A Landau-level droplet of twelve bosons at L = 16 with V₀, V₂ and V₄ repulsion: bounds from smaller clusters

Twelve bosons in the plane are restricted to one Landau level, with orbitals of angular momentum 0, 1, 2, … and total angular momentum L = 16, which leaves 224 states. A pair of relative angular momentum m (even) has the energy V_m = 1 at m = 0, 0.5 at m = 2, 0.25 at m = 4 and 0 beyond. Bound the least interaction energy E.

Bounds are rounded outwards (lower ones down, upper ones up), the certificate's constant down, and the first term of each S(x) up. Gaps come from the printed numbers.

The energy is Σ V_m n_m, where n_m ≥ 0 is the mean number of pairs with that m, so conditions on the n_m bound it from below. The m of the 66 pairs sum to 12/2 times the part of L that isn't in the centre of mass, so Σ m n_m ≤ 12·16/2 = 96, a mean m ≤ 16/11. The optimum, on the convex hull of V_m, is n₀ = 18 and n₂ = 48, with V₀ = 1 and V₂ = 0.5, so E ≥ 18·1 + 48·0.5 → 42.00.

The guiding-centre structure factor at wave number √x is a mean square. Averaged over directions, that says S(x) = 6 exp(x/2) + Σ n_m L_m(x) ≥ 0, with Laguerre's L_m. With the first term rounded up, that optimum has S(1.5) ≈ 12.71 + 18·1.000 + 48·(−0.875) ≈ −11.3. Imposing it at 19 points up to x = 5 gives 43.12, at n₀ ≈ 22.51, n₂ ≈ 40.56, n₄ ≈ 1.36 and n₆ ≈ 1.57 (rounded afterwards). The rounded certificate is V_m ≥ 0.9016 − 0.158 m + 0.0842 L_m(1.5) + 0.0128 L_m(2) for m = 0, 2, …, 16, so E ≥ 66·0.9016 − 0.158·96 − 0.0842·12.71 − 0.0128·16.31 ≥ 43.05. The unrounded certificate, which isn't printed, proves the stronger 43.12.

Clusters give another bound. Let e_k(M) be the least energy of k particles with angular momentum M. Any k of the twelve have the same energy per pair as the whole, and a mean internal M ≤ 16(k − 1)/11, so the lower convex hull of e_k over all M ≤ 16 bounds that energy. Only M near the mean are listed, but the hull also takes in the others, bounded by diagonalization or by the hull for k − 1.
k = 3, mean M ≤ 32/11: for M = 0 to 7, e₃ ≥ 3, 3, 2.25, 1.875, 1.7812, 1.5468, 1.125, 1.1249. The one internal state at M = 0 has 3 V₀. The one internal state at M = 3 has (3 V₀ + 9 V₂)/4. The hull rests on M = 0 and 3, so E ≥ (66/3)·[(1/33)·3 + (32/33)·1.875] ≥ 42.00.
k = 4, mean M ≤ 48/11: for M = 0 to 9, e₄ ≥ 6, 5.9999, 5, 4.5, 4, 3.9999, 3.3454, 3.0937, 2.683, 2.4776. The hull rests on M = 4 and 8, so E ≥ (66/6)·[(10/11)·4 + (1/11)·2.683] ≥ 42.68.
k = 5, mean M ≤ 64/11: for M = 1 to 10, e₅ ≥ 9.9999, 8.75, 8.125, 7.5, 6.875, 6.5783, 6.1992, 5.6017, 5.2526, 4.8575. The hull rests on M = 5 and 8, so E ≥ (66/10)·[(8/11)·6.875 + (3/11)·5.6017] ≥ 43.08.
k = 6, mean M ≤ 80/11: for M = 3 to 12, e₆ ≥ 12.75, 12, 11.25, 10.5, 10.3422, 9.5589, 9.022, 8.4837, 8.1176, 7.5616. The hull rests on M = 6 and 10, so E ≥ (66/15)·[(15/22)·10.5 + (7/22)·8.4837] ≥ 43.37.
k = 7, mean M ≤ 96/11: for M = 4 to 13, e₇ ≥ 17.5, 16.625, 15.75, 14.875, 14.5311, 13.8513, 13.1247, 12.5534, 11.9673, 11.594. The hull rests on M = 7 and 10, so E ≥ (66/21)·[(14/33)·14.875 + (19/33)·13.1247] ≥ 43.58.
k = 8, mean M ≤ 112/11: for M = 6 to 15, e₈ ≥ 22, 21, 20, 19.705, 18.8155, 18.0283, 17.3235, 16.7537, 16.0104, 15.4627. The hull rests on M = 8 and 12, so E ≥ (66/28)·[(5/11)·20 + (6/11)·17.3235] ≥ 43.70.

From above, the best single configuration, in the orbitals 1¹¹ 5¹ (exponents are occupations), has n₀, n₂, …, n₁₄ ≈ 29.56, 30.94, 3.44, 2.06, 0, 0, 0, 0 and, from all its unrounded n_m, E ≤ 45.90. Diagonalization gives 26.02, 34.51, 2.93, 2.50, 0.03, 7×10⁻⁵, 2×10⁻⁷, 0.00 and E ≤ 44.02.
bound | largest matrix | E ≥ | gap/44.02 | time
pairs | 1 | 42.00 | 4.6% | –
pairs and S(x) | 1 | 43.12 | 2.0% | 2 ms
k = 3 | 8 | 42.00 | 4.6% | 8 ms
k = 4 | 23 | 42.68 | 3.0% | 8 ms
k = 5 | 30 | 43.08 | 2.1% | 7 ms
k = 6 | 110 | 43.37 | 1.5% | 20 ms
k = 7 | 164 | 43.58 | 1.0% | 30 ms
k = 8 | 146 | 43.70 | 0.73% | 20 ms

For L = 13 to 18, the best of these methods, rerun at each L, put E in [46.71, 47.67], [45.70, 46.34], [44.70, 45.09], [43.70, 44.02], [42.69, 43.10], [41.69, 42.08]. So it falls strictly on reaching L = 14, 15, 16, 17 and 18, where the lowest state can't be a centre-of-mass excitation.